Handy–Bessis bounds for the potential 3/r³ + r² (five dimensions, ℓ = 2)

A particle in five dimensions has H = p² + V(r), with V = 3/r³ + r² and ħ = 2m = 1. Its angular momentum is ℓ = 2. Bound the lowest level of this sector, E₀.

Bounds, including derived ones, are rounded outwards (lower ones down, upper ones up). Widths and widening factors come from the printed numbers.

The reduced radial function u obeys −u″ + Uu = Eu, with U = 3r⁻³ + 12r⁻² + r², and vanishes at the origin faster than any power. The lowest state has no node, so μₜ = ∫rᵗu dr are the moments of a positive measure. For a test function h, (H − E)h = R with
  R = −h″ + (r² + 12r⁻² + 3r⁻³ − E)h.
At E = E₀, ∫Ru dr = 0. Taking h = rᵗ for any integer t gives
  μₜ₊₂ − Eμₜ − (t + 3)(t − 4)μₜ₋₂ + 3μₜ₋₃ = 0
With μ₀ = 1, in terms of E, μ₁, μ₋₁, μ₂ and μ₋₂,
  μ₋₃ = (E − μ₂ − 12μ₋₂)/3
  μ₋₄ = (−10E − 3μ₁ + 3Eμ₋₁ + 10μ₂ + 120μ₋₂)/9
  μ₃ = Eμ₁ − 12μ₋₁ − 3μ₋₂
  μ₋₅ = (−3 + 20E + 6μ₁ − 6Eμ₋₁ − 20μ₂ − 240μ₋₂ + 3Eμ₋₂)/9

Their Hankel matrix must be positive, also when weighted by r. Where that fails, some h has R > 0, which the integral above forbids at E₀. At E = 8.5,
  h = 100r³ − 900r² + 2800r − 3560 + 2200r⁻¹ − 600r⁻² + 100r⁻³ + r⁻⁴
  h″ = 600r − 1800 + 4400r⁻³ − 3600r⁻⁴ + 1200r⁻⁵ + 20r⁻⁶
  R = 100r⁵ − 900r⁴ + 1950r³ + 4090r² − 21000r + 20960 + 12300r⁻¹ − 29219r⁻² + 10470r⁻³ + 2991.5r⁻⁴ − 1800r⁻⁵ + 292r⁻⁶ + 3r⁻⁷
R is positive for r > 0, with minimum 9.1 at r ≈ 2.02. As h > 0 too, the local energy E + R/h exceeds E, and E₀ > 8.5 (Barta).
The table has the best bounds found as more moments are used, each with an exactly checked h. Diagonalization guides the search for E. The interval's width is relative to the first excitation energy in this sector, E₁ − E₀ ≈ 4.07.

moments | matrix size | E₀ | width | seconds
r⁻⁴ to r² | 4 | ≥ 7.3 | — | 0.03
r⁻⁵ to r³ | 5 | ≥ 7.6 | — | 0.03
r⁻⁶ to r⁴ | 6 | ≥ 7.8 | — | 0.05
r⁻⁷ to r⁵ | 7 | [8.7, 107.6] | 24 | 0.1
r⁻⁸ to r⁶ | 8 | [8.8, 11.3] | 0.61 | 0.08
r⁻⁹ to r⁷ | 9 | [8.8, 9.95] | 0.28 | 0.08
r⁻¹¹ to r⁹ | 11 | [9.34, 9.68] | 0.084 | 0.1
r⁻¹³ to r¹¹ | 13 | [9.446, 9.516] | 0.017 | 0.2
r⁻¹⁵ to r¹³ | 15 | [9.455, 9.4771] | 0.0054 | 0.3
r⁻¹⁷ to r¹⁵ | 17 | [9.4709, 9.4762] | 0.0013 | 0.3
r⁻²¹ to r¹⁹ | 21 | [9.47249, 9.472685] | 4.8×10⁻⁵ | 0.5

With moments from r⁻¹¹ to r⁹: leaving out the matrix weighted by r widens the interval to [8.6, 12.2], by a factor of 11.

Let E* be the lowest level for ℓ = 3. With test functions h,
  R = −h″ + (r² + 20r⁻² + 3r⁻³ − E)h
  μₜ₊₂ − Eμₜ − (t + 4)(t − 5)μₜ₋₂ + 3μₜ₋₃ = 0
  μ₋₃ = (E − μ₂ − 20μ₋₂)/3
  μ₋₄ = (−6E − μ₁ + Eμ₋₁ + 6μ₂ + 120μ₋₂)/3
  μ₃ = Eμ₁ − 20μ₋₁ − 3μ₋₂
At E = 10.4,
  h = 10r³ − 100r² + 340r − 447.4 + 240r⁻¹ − 30r⁻² + r⁻⁴
  h″ = 60r − 200 + 480r⁻³ − 180r⁻⁴ + 20r⁻⁶
  R = 10r⁵ − 100r⁴ + 236r³ + 592.6r² − 3156r + 2852.96 + 4004r⁻¹ − 7615r⁻² + 2977.8r⁻³ + 289.6r⁻⁴ − 90r⁻⁵ + 3r⁻⁷
R is positive for r > 0, with minimum 0.47 at r ≈ 2.24. Also h > 0, so E* > 10.4.
Moments from r⁻²¹ to r¹⁹ put E* in [11.32818, 11.32843], and E* − E₀ in [1.855495, 1.855940].